Bounds on BH₃⁶⁺ (line with spacings R, 2R/3 and R, R = 1.25 bohr) carried over from other molecules

Two electrons move in the continuum around fixed nuclei: H(1), B, H(2) and H(3) lie on a line in that order, with spacings R, 2R/3 and R, where R = 1.25. In atomic units Ĥ = h₁ + h₂ + 1/r₁₂, with h = −∇²/2 − 1/r_H(1) − 5/r_B − 1/r_H(2) − 1/r_H(3). Energies omit the nuclear repulsion, 5/0.8333 + 1/1.25 + 5/1.25 + 1/2.0833 + 5/2.0833 + 1/3.3333 ≈ 13.980. The point group is C∞v, of whose rotations about the z axis only multiples of 45° are used to sort the states. How well do certified results for other charges and sizes bound the energy E of its lowest singlet and triplet, with no new integral?

Bounds are rounded outwards (lower ones down, upper ones up), with L/κ and its weighted sum rounded down and the cost of missing charge up. Percentages come from the printed numbers.

Let another molecule have the certified lower bound L, and fit on some of these centres when enlarged κ times. Scaling gives κT − ΣZ/r + 1/r₁₂ ≥ L/κ with its charges Z, where T is the kinetic energy. From a library of solved molecules of comparable charge and size, a linear program picks some, with weights w that use no more repulsion than Ĥ has (Σw ≤ 1), and leave a share t = 1 − Σwκ ≥ 0 of T. If charges totalling z are missing once w is rounded down, they and tT are bounded like a hydrogenic atom, which costs z²/t for singlets and 5z²/(8t) for triplets. Then E is at least Σ wL/κ less that cost. Each row names a molecule, its charges and the centres that it is put on, and κ is the first two centres' distance here over that in the molecule (rounded up if irrational). The linear program is run with molecules of up to two, three and then four centres, and a run is left out if it closes under a tenth of the remaining gap to the direct upper bound below.

singlets of diatomics | L | κ | Z at H(1) | Z at B | Z at H(2) | Z at H(3) | L/κ | w
LiHe³⁺ (3, 2) on B, H(2) | −10.109 | 0.833333/1.5 ≈ 5/9 | 0 | 3 | 2 | 0 | −18.197 | 0.06
BeLi⁵⁺ (4, 3) on B, H(3) | −16.063 | 2.083333/2.5 ≈ 5/6 | 0 | 4 | 0 | 3 | −19.276 | 1/3
BHe⁵⁺ (5, 2) on B, H(1) | −25.252 | 1.25/1.25 = 1 | 2 | 5 | 0 | 0 | −25.252 | 0.3
BLi⁶⁺ (5, 3) on B, H(2) | −29.883 | 0.833333/0.8 ≈ 25/24 | 0 | 5 | 3 | 0 | −28.688 | 0.08
NBe⁹⁺ (7, 4) on B, H(2) | −58.569 | 0.833333/0.6 ≈ 25/18 | 0 | 7 | 4 | 0 | −42.170 | 0.16
NC¹¹⁺ (7, 6) on B, H(1) | −56.939 | 1.25/1 = 1.25 | 6 | 7 | 0 | 0 | −45.552 | 1/15
weighted sum |  | 1 | 1 | 5 | 1 | 1 | −27.1718 | 1

No charge is missing, so E ≥ −27.1718.

singlets of up to three centres | L | κ | Z at H(1) | Z at B | Z at H(2) | Z at H(3) | L/κ | w
BHe₂⁷⁺ (2, 5, 2) on H(2), B, H(1) | −30.420 | 0.833333/0.8 ≈ 25/24 | 2 | 5 | 2 | 0 | −29.204 | 11/38
BeLiH⁶⁺ (4, 1, 3) on B, H(2), H(3) | −18.119 | 0.833333/1 ≈ 5/6 | 0 | 4 | 1 | 3 | −21.743 | 1/38
BLiH⁷⁺ (5, 1, 3) on B, H(2), H(3) | −27.585 | 0.833333/0.8 ≈ 25/24 | 0 | 5 | 1 | 3 | −26.482 | 7/38
BeHe⁴⁺ (4, 2) on B, H(3) | −14.991 | 2.083333/3 ≈ 25/36 | 0 | 4 | 0 | 2 | −21.588 | 7/38
BHe⁵⁺ (5, 2) on B, H(1) | −25.252 | 1.25/1.25 = 1 | 2 | 5 | 0 | 0 | −25.252 | 4/19
NHe⁷⁺ (7, 2) on B, H(2) | −51.528 | 0.833333/0.6 ≈ 25/18 | 0 | 7 | 2 | 0 | −37.101 | 2/19
weighted sum |  | 1 | 1 | 5 | 1 | 1 | −27.1026 | 1

No charge is missing, so E ≥ −27.1026. From above, the library's best singlet trial function for this shape, that of CH₃⁷⁺ (1, 6, 1, 1) on H(1), B, H(2), H(3), with κ = 1.25, has T ≤ 32.411, 1/r₁₂ ≤ 3.439 and Σ1/r ≥ 1.989 at H(1), 11.372 at B, 3.036 at H(2) and 1.206 at H(3), so E ≤ 32.411/1.25² + (3.439 − 1.989 − 5·11.372 − 3.036 − 1.206)/1.25 ≤ −26.978.

triplets of diatomics | L | κ | Z at H(1) | Z at B | Z at H(2) | Z at H(3) | L/κ | w
LiHe³⁺ (3, 2) on B, H(2) | −9.062 | 0.833333/1.5 ≈ 5/9 | 0 | 3 | 2 | 0 | −16.312 | 0.336
BeLi⁵⁺ (4, 3) on B, H(1) | −17.246 | 1.25/1.25 = 1 | 3 | 4 | 0 | 0 | −17.246 | 0.12
BLi⁶⁺ (5, 3) on B, H(2) | −25.071 | 0.833333/0.8 ≈ 25/24 | 0 | 5 | 3 | 0 | −24.069 | 0.037
BLi⁶⁺ (5, 3) on B, H(1) | −21.731 | 1.25/1.5 = 5/6 | 3 | 5 | 0 | 0 | −26.078 | 0.212
CB⁹⁺ (6, 5) on B, H(2) | −46.157 | 0.833333/0.6 ≈ 25/18 | 0 | 6 | 5 | 0 | −33.234 | 0.043
OBe¹⁰⁺ (8, 4) on B, H(3) | −49.039 | 2.083333/1.25 ≈ 5/3 | 0 | 8 | 0 | 4 | −29.424 | 0.25
weighted sum |  | 575/576 | 0.996 | 4.991 | 0.998 | 1 | −22.7546 | 0.998

With z = 0.004 + 0.009 + 0.002 and t = 1/576, E ≥ −22.7546 − 0.0810 = −22.8356.

triplets of up to three centres | L | κ | Z at H(1) | Z at B | Z at H(2) | Z at H(3) | L/κ | w
LiH₂³⁺ (1, 3, 1) on H(2), B, H(1) | −7.804 | 0.833333/1.25 ≈ 2/3 | 1 | 3 | 1 | 0 | −11.706 | 0.2
BeHe₂⁶⁺ (2, 4, 2) on H(2), B, H(1) | −16.701 | 0.833333/1 ≈ 5/6 | 2 | 4 | 2 | 0 | −20.042 | 0.4
BHe⁵⁺ (5, 2) on B, H(3) | −17.010 | 2.083333/2.5 ≈ 5/6 | 0 | 5 | 0 | 2 | −20.412 | 0.04
BHe⁵⁺ (5, 2) on B, H(3) | −17.661 | 2.083333/2 ≈ 25/24 | 0 | 5 | 0 | 2 | −16.955 | 0.16
FLi¹⁰⁺ (9, 3) on B, H(3) | −55.059 | 2.083333/1.25 ≈ 5/3 | 0 | 9 | 0 | 3 | −33.036 | 0.2
weighted sum |  | 1 | 1 | 5 | 1 | 1 | −20.4945 | 1

No charge is missing, so E ≥ −20.4945.

triplets of up to four centres | L | κ | Z at H(1) | Z at B | Z at H(2) | Z at H(3) | L/κ | w
LiH₂³⁺ (1, 3, 1) on H(2), B, H(1) | −7.804 | 0.833333/1.25 ≈ 2/3 | 1 | 3 | 1 | 0 | −11.706 | 1/22
BeHe₂⁶⁺ (2, 4, 2) on H(2), B, H(1) | −16.701 | 0.833333/1 ≈ 5/6 | 2 | 4 | 2 | 0 | −20.042 | 0.25
BeHeH⁵⁺ (4, 1, 2) on B, H(2), H(3) | −13.923 | 0.833333/1 ≈ 5/6 | 0 | 4 | 1 | 2 | −16.708 | 1/44
CH₃⁷⁺ (1, 6, 1, 1) on H(1), B, H(2), H(3) | −27.841 | 1.25/1 = 1.25 | 1 | 6 | 1 | 1 | −22.273 | 9/22
LiHe₂H⁶⁺ (2, 3, 1, 2) on H(1), B, H(2), H(3) | −12.994 | 1.25/1.25 = 1 | 2 | 3 | 1 | 2 | −12.994 | 1/44
BHe⁵⁺ (5, 2) on B, H(3) | −17.010 | 2.083333/2.5 ≈ 5/6 | 0 | 5 | 0 | 2 | −20.412 | 0.25
weighted sum |  | 1 | 1 | 5 | 1 | 1 | −20.4324 | 1

No charge is missing, so E ≥ −20.4324. From above, the library's best triplet trial function for this shape, that of CH₃⁷⁺ (1, 6, 1, 1) on H(1), B, H(2), H(3), with κ = 1.25, has T ≤ 22.504, 1/r₁₂ ≤ 1.299 and Σ1/r ≥ 1.769 at H(1), 7.459 at B, 3.608 at H(2) and 1.507 at H(3), so E ≤ 22.504/1.25² + (1.299 − 1.769 − 5·7.459 − 3.608 − 1.507)/1.25 ≤ −19.901.

Solving this system directly shows the losses. In brackets is each bound's distance from the direct upper bound, relative to the ionization energy (the ion's ground energy, from a separate trial function, less this level's upper bound: −14.985 + 27.003 = 12.018 for ¹Σ⁺, −14.985 + 19.936 = 4.951 for ³Σ⁺):

spin | direct enclosure | direct, without electron repulsion | carried lower bounds | carried upper bound
singlet | [−27.0030802, −27.0030488] | −29.976 (25%) | −27.1718 (1.4%), −27.1026 (0.83%) | −26.978 (0.21%)
triplet | [−19.93796, −19.93686] | −21.060 (23%) | −22.8356 (59%), −20.4945 (11%), −20.4324 (10%) | −19.901 (0.72%)

The carried bounds alone put the triplet at least 6.5456 above the singlet.